Quantum bond vibrations in a C₁₈H₁₆ skeleton with one six-membered ring and one eight-membered ring

In a Su–Schrieffer–Heeger model without Coulomb terms, 18 π electrons in all, each of spin ½, move on 18 carbon atoms, bonded along 1–2–3–4–5–6–7–8–9–10–11–12–13–14–15–16–17–18–13, 5–12. The one-electron matrix h has −t on each of the 19 bonds, and each t is the coordinate of its own untruncated oscillator, with the potential (t − 1)²/κ and the quantum ω. In units of an unstrained bond's hopping, κ = 0.5 and ω = 0.2. Enclose the ground energy E, counted from the free oscillators' zero-point energy.

Bounds are rounded outwards (lower ones down, upper ones up), and both terms of a bond's energy are rounded so as to lower it. The tables' gaps come from the printed numbers.

At t = 1, det(x + h) = x²(x − 1)²(x + 1)²(x² − 2)(x² − 3)(x⁸ − 12x⁶ + 47x⁴ − 65x² + 19). The occupied Hückel levels are −2.331, −1.972, −1.732, −1.513, −1.414, −1.000, −1.000, −0.627, 0, which before rounding give −23.176. A Lewis structure that doubles 1–2, 3–4, 5–12, 6–7, 8–9, 10–11, 13–18, 14–15, 16–17, at t = 1.5, gives E ≤ −9·2.5 = −22.5.

At any geometry the electrons' energy is at least −tr|X|, with X = h − μ, and tr|X| ≤ tr(A + XA⁻¹X)/2 for every matrix A > 0. That is quadratic in the t's, so H lies above a set of softened harmonic oscillators. For μ = 0 and a diagonal A, each atom adds −A/2. A bond gains −ct², with c the mean of 1/A on its two atoms, and its ground energy is −c/(1 − κc) + (ω/2)(√(1 − κc) − 1).
A = 2, as in McClelland's bound, gives E ≥ −18·1 − 19(0.6667 + 0.0134) = −30.9219. Better, take A = 1.4 on the one atom with one bond, 1.9 on the 14 atoms with two bonds and 2.3 on the three atoms with three bonds:
one bond of type 1–2: c = 165/266, 1 − κc = 367/532, energy −0.8992 − 0.017
eleven bonds of type 2–2: c = 10/19, 1 − κc = 14/19, energy −0.7143 − 0.0142
five bonds of type 2–3: c = 210/437, 1 − κc = 332/437, energy −0.6326 − 0.0129
two bonds of type 3–3: c = 10/23, 1 − κc = 18/23, energy −0.5556 − 0.0116
So E ≥ −(1·1.4 + 14·1.9 + 3·2.3)/2 − 1·0.9162 − 11·0.7285 − 5·0.6455 − 2·0.5672 = −30.7416.

From above, relaxing the bonds to t = 1 + κp, with p the bond order, moves the levels to −2.98, −2.58, −2.28, −1.97, −1.86, −1.34, −1.32, −0.93, −0.20, at an elastic cost of 3.891. From the unrounded levels, that determinant gives E ≤ −27.005, and mixing in states with one phonon and one electron–hole pair gives E ≤ −27.095 (50 ms). The unrounded levels' HOMO–LUMO gap goes from 0 to 0.390. The tables give upper minus lower bound relative to the upper bound's gain over Hückel, here 3.919. The choice A = |X|, with μ at the Fermi level, makes the inequality exact at one geometry. At the relaxed one its diagonal is 1.29, 1.82, 1.64, 1.70, 1.92, 1.63, 1.67, 1.65, 1.66, 1.65, 1.65, 1.85, 2.05, 1.71, 1.79, 1.74, 1.79, 1.71. The first two rows are worked above, and the last bound is a separate certificate with a full matrix A.
A | E ≥ | gap
a number | −30.9219 | 98%
by number of bonds | −30.7416 | 93%
|X| with every t ≈ 1.30 | no bound: A is singular | undefined
|X| at the relaxed geometry | no bound: the oscillators are unstable | undefined
optimized (8 ms) | −27.615 | 13%

The optimized A leaves frequencies of 0.42 to 0.88 times ω. Against the determinant it loses 0.610, 17% of that in the potential's minimum and 83% in zero-point energy, while the phonon admixture gains 0.090. Uncertified:
bonds | relaxed t | mean t in the lower bound
1–2 | 1.45 | 1.43
2–3 | 1.22 | 1.23
3–4 | 1.40 | 1.38
4–5 | 1.24 | 1.25
5–6 | 1.15 | 1.26
5–12 | 1.36 | 1.23
6–7 | 1.44 | 1.33
7–8, 11–12 | 1.17 | 1.28
8–9 | 1.44 | 1.32
9–10 | 1.17 | 1.29
10–11 | 1.43 | 1.32
12–13 | 1.20 | 1.21
13–14, 13–18 | 1.30 | 1.29
14–15, 17–18 | 1.34 | 1.34
15–16, 16–17 | 1.33 | 1.32

one change | range of relaxed t | E ≥, relaxed A | E ≥, optimized A | E ≤ | gap
ω = 0.03 | as above | unstable | −27.136 | −27.020 | 3.0%
ω = 0.3 | as above | unstable | −27.854 | −27.133 | 18%
ω = 0.5 | as above | unstable | −28.288 | −27.201 | 27%
ω = 1 | as above | unstable | −29.245 | −27.335 | 46%
κ = 0.1 | 1.03 to 1.09 | unstable | −24.179 | −23.955 | 29%
κ = 0.2 | 1.07 to 1.17 | unstable | −25.060 | −24.736 | 21%
κ = 0.3 | 1.10 to 1.26 | unstable | −25.921 | −25.520 | 17%
κ = 1.2 | 1.32 to 2.12 | unstable | −33.466 | −32.703 | 8.0%
κ = 1.5 | 1.38 to 2.42 | unstable | −35.980 | −35.147 | 7.0%